One electron on the bare nuclei of C₃H₉NO (SMILES NCCCO)

The 14 nuclei of C₃H₉NO are fixed by this idealized Z-matrix, in bohr and degrees:
N1
C2 N1 2.75
C3 C2 2.9 N1 112
C4 C3 2.9 C2 113 N1 −65
O5 C4 2.7 C3 111 C2 65
H6 N1 1.95 C2 109 C3 180
H7 N1 1.95 C2 109 C3 −65
H8 C2 2.05 N1 109 H6 −60
H9 C2 2.05 N1 109 H6 60
H10 C3 2.05 C2 109 N1 60
H11 C3 2.05 C2 109 N1 175
H12 C4 2.05 C3 111 C2 −55
H13 C4 2.05 C3 110 C2 −175
H14 O5 1.85 C4 106 C3 −45
One nonrelativistic electron in ℝ³ has H = −½Δ − Σ Zᵢ/rᵢ in atomic units. We enclose the deepest levels of this ion, C₃H₉NO⁴¹⁺.

Bounds are rounded outwards (lower ones down, upper ones up). Percentages come from the printed numbers.

Near a nucleus Z, the other 13 attract by Φ + U₁ + U₂ + …, where the multipole Uₗ has the angular mean square (Mₗrˡ)²/(2l+1), so M₁ is the field. Its 1s level should be near e = −Z²/2 − Φ. Distances are shown rounded, but all sums use them unrounded.
N1: Φ = 6/2.75 + 6/4.68 + 6/5.79 + 8/5.32 + 2×1/1.95 + 2×1/3.93 + 1/5.14 + 1/6.42 + 1/6.41 + 1/7.67 + 1/3.72 ≈ 8.443, so e ≈ −32.943. The fields, 0.79 from C2, 0.28 from O5, 0.27 from C3, 0.26 from H6 and 9 more, combine to M₁ = 1.25; M₂ = 0.272 and M₃ = 0.191.
C2: Φ = 7/2.75 + 6/2.9 + 6/4.84 + 8/5.73 + 2×1/3.85 + 2×1/2.05 + 2×1/4.06 + 1/5.26 + 1/6.60 + 1/4.78 ≈ 9.790, so e ≈ −27.790. The fields, 0.93 from N1, 0.71 from C3, 0.26 from C4, 0.24 from O5 and 9 more, combine to M₁ = 1.22; M₂ = 0.249 and M₃ = 0.245.
C3: Φ = 7/4.68 + 2×6/2.9 + 8/4.62 + 1/6.37 + 1/5.14 + 2×1/4.05 + 2×1/2.05 + 1/4.11 + 1/4.08 + 1/4.66 ≈ 9.889, so e ≈ −27.889. The fields, 0.71 from C2, 0.71 from C4, 0.38 from O5, 0.32 from N1 and 9 more, combine to M₁ = 1.17; M₂ = 0.222 and M₃ = 0.220.
C4: Φ = 7/5.79 + 6/4.84 + 6/2.9 + 8/2.7 + 1/7.53 + 1/6.56 + 1/6.57 + 1/5.19 + 1/4.13 + 1/4.03 + 2×1/2.05 + 1/3.67 ≈ 9.850, so e ≈ −27.850. The fields, 1.1 from O5, 0.71 from C3, 0.26 from C2, 0.24 from H12 and 9 more, combine to M₁ = 1.30; M₂ = 0.286 and M₃ = 0.268.
O5: Φ = 7/5.32 + 6/5.73 + 6/4.62 + 6/2.7 + 1/7.05 + 1/5.87 + 1/7.59 + 1/6.32 + 1/5.14 + 1/6.34 + 1/3.86 + 1/3.87 + 1/1.85 ≈ 7.898, so e ≈ −39.898. The fields, 0.82 from C4, 0.29 from H14, 0.28 from C3, 0.25 from N1 and 9 more, combine to M₁ = 1.55; M₂ = 0.332 and M₃ = 0.166.

Cutting space into disjoint balls and their exterior, with Neumann conditions, lowers every level. For a nucleus alone in a ball of radius d, the slopes of hydrogen's regular s and p solutions at Zd give floors, in units of Z²: O (d = 1) has its first two levels above −0.501×64 and −0.159×64; N (d = 0.8) has its first two levels above −0.503×49 and −0.181×49; C (d = 0.9) has its first two levels above −0.504×36 and −0.183×36; H (d = 0.5) has no level under −3.056. In O5's ball the others attract by at most Σ Z/(distance − 1) ≈ 7/4.32 + 6/4.73 + 6/3.62 + 6/1.7 + 1/6.05 + 1/4.87 + 1/6.59 + 1/5.32 + 1/4.14 + 1/5.34 + 1/2.86 + 1/2.87 + 1/0.85, which rounds up to 11.1. The exterior's potential is harmonic, so it is lowest on some ball's surface. For each ball, here are that attraction, the floors under its first two levels, and the floor under the potential on its surface.
ball | others | first | second | surface
N1 | 11.1 | −35.8 | −20.0 | −19.9
C2, C3 | 13.7 | −31.9 | −20.3 | −20.4
C4 | 13.9 | −32.1 | −20.5 | −20.6
O5 | 11.1 | −43.2 | −21.3 | −19.1
H14 (the worst H) | 14.5 | −17.6 | – | −16.5
So at most 5 levels lie under ρ = −21.3, set by O5's second level, and the ground energy is at least −43.2, against −882 for the united atom.

With that count, Temple's lower bound lies about σ²/(−21.3 − e) under the energy of a trial function with variance σ². A plain 1s has σ² ≈ M₁²/Z² + 9M₂²/2Z⁴ + 45M₃²/Z⁶. The factor 1 + Σ Uₗ(1/(lZ²) + r/((l+1)Z)), over l ≤ L, cancels those multipoles and gains about 9M₁²/4Z⁴ + 15M₂²/2Z⁶ + 525M₃²/8Z⁸.
N1: σ² ≈ 1.25²/49 + 0.272²/534 + 0.191²/2614 ≈ 0.032, and with every remainder bounded it is at most 0.032, costing 0.032/11.6 = 0.0028. Polarizing gains 0.0015 + 4.7×10⁻⁶ + 4.2×10⁻⁷, and leaves σ² ≤ 0.00024, 3.7×10⁻⁵, 2.1×10⁻⁵ for L = 1, 2, 3.
C2: σ² ≈ 1.22²/36 + 0.249²/288 + 0.245²/1037 ≈ 0.042, and with every remainder bounded it is at most 0.042, costing 0.042/6.49 = 0.0065. Polarizing gains 0.0026 + 1.0×10⁻⁵ + 2.3×10⁻⁶, and leaves σ² ≤ 0.00039, 0.00015, 6.8×10⁻⁵ for L = 1, 2, 3.
C3: σ² ≈ 1.17²/36 + 0.222²/288 + 0.220²/1037 ≈ 0.038, and with every remainder bounded it is at most 0.039, costing 0.039/6.59 = 0.0059. Polarizing gains 0.0024 + 7.9×10⁻⁶ + 1.9×10⁻⁶, and leaves σ² ≤ 0.00032, 0.00012, 5.7×10⁻⁵ for L = 1, 2, 3.
C4: σ² ≈ 1.30²/36 + 0.286²/288 + 0.268²/1037 ≈ 0.047, and with every remainder bounded it is at most 0.048, costing 0.048/6.55 = 0.0073. Polarizing gains 0.0029 + 1.3×10⁻⁵ + 2.8×10⁻⁶, and leaves σ² ≤ 0.00051, 0.00018, 8.9×10⁻⁵ for L = 1, 2, 3.
O5: σ² ≈ 1.55²/64 + 0.332²/910 + 0.166²/5825 ≈ 0.038, and with every remainder bounded it is at most 0.038, costing 0.038/18.6 = 0.0020. Polarizing gains 0.0013 + 3.2×10⁻⁶ + 1.1×10⁻⁷, and leaves σ² ≤ 0.00018, 2.0×10⁻⁵, 1.4×10⁻⁵ for L = 1, 2, 3.

Lehmann's method treats the 5 functions together: if (H−λ)(H−ρ) is negative on the span of m of them, m levels lie between λ and ρ. Terms between sites are bounded by Cauchy–Schwarz. This and Ritz's upper bounds take 0.7 s of interval arithmetic. The table has each level's enclosure without polarization, its widths before rounding as L grows, and the best enclosure.
level | near | L=0 | widths at L=1, 2, 3 | best | width/Φ
1 | O5 | [−39.8998, −39.8976] | 9×10⁻⁶, 1×10⁻⁶, 7×10⁻⁷ | [−39.8989875, −39.8989867] | 1×10⁻⁵%
2 | N1 | [−32.9453, −32.9425] | 2×10⁻⁵, 3×10⁻⁶, 2×10⁻⁶ | [−32.944005, −32.944002] | 4×10⁻⁵%
3 | C3 | [−27.8952, −27.8892] | 5×10⁻⁵, 2×10⁻⁵, 1×10⁻⁵ | [−27.89166, −27.89163] | 0.0003%
4 | C4 | [−27.8576, −27.8501] | 8×10⁻⁵, 3×10⁻⁵, 2×10⁻⁵ | [−27.85318, −27.85315] | 0.0003%
5 | C2 | [−27.7966, −27.7901] | 6×10⁻⁵, 2×10⁻⁵, 1×10⁻⁵ | [−27.79272, −27.79270] | 0.0002%

The C levels spread over at least 0.0989, from C3 up to C2. To more digits C4's e is in [−27.8501929, −27.8501928], so level 4 lies between 0.00295 and 0.00299 below it. The balls' −43.2 was 8.3% too low.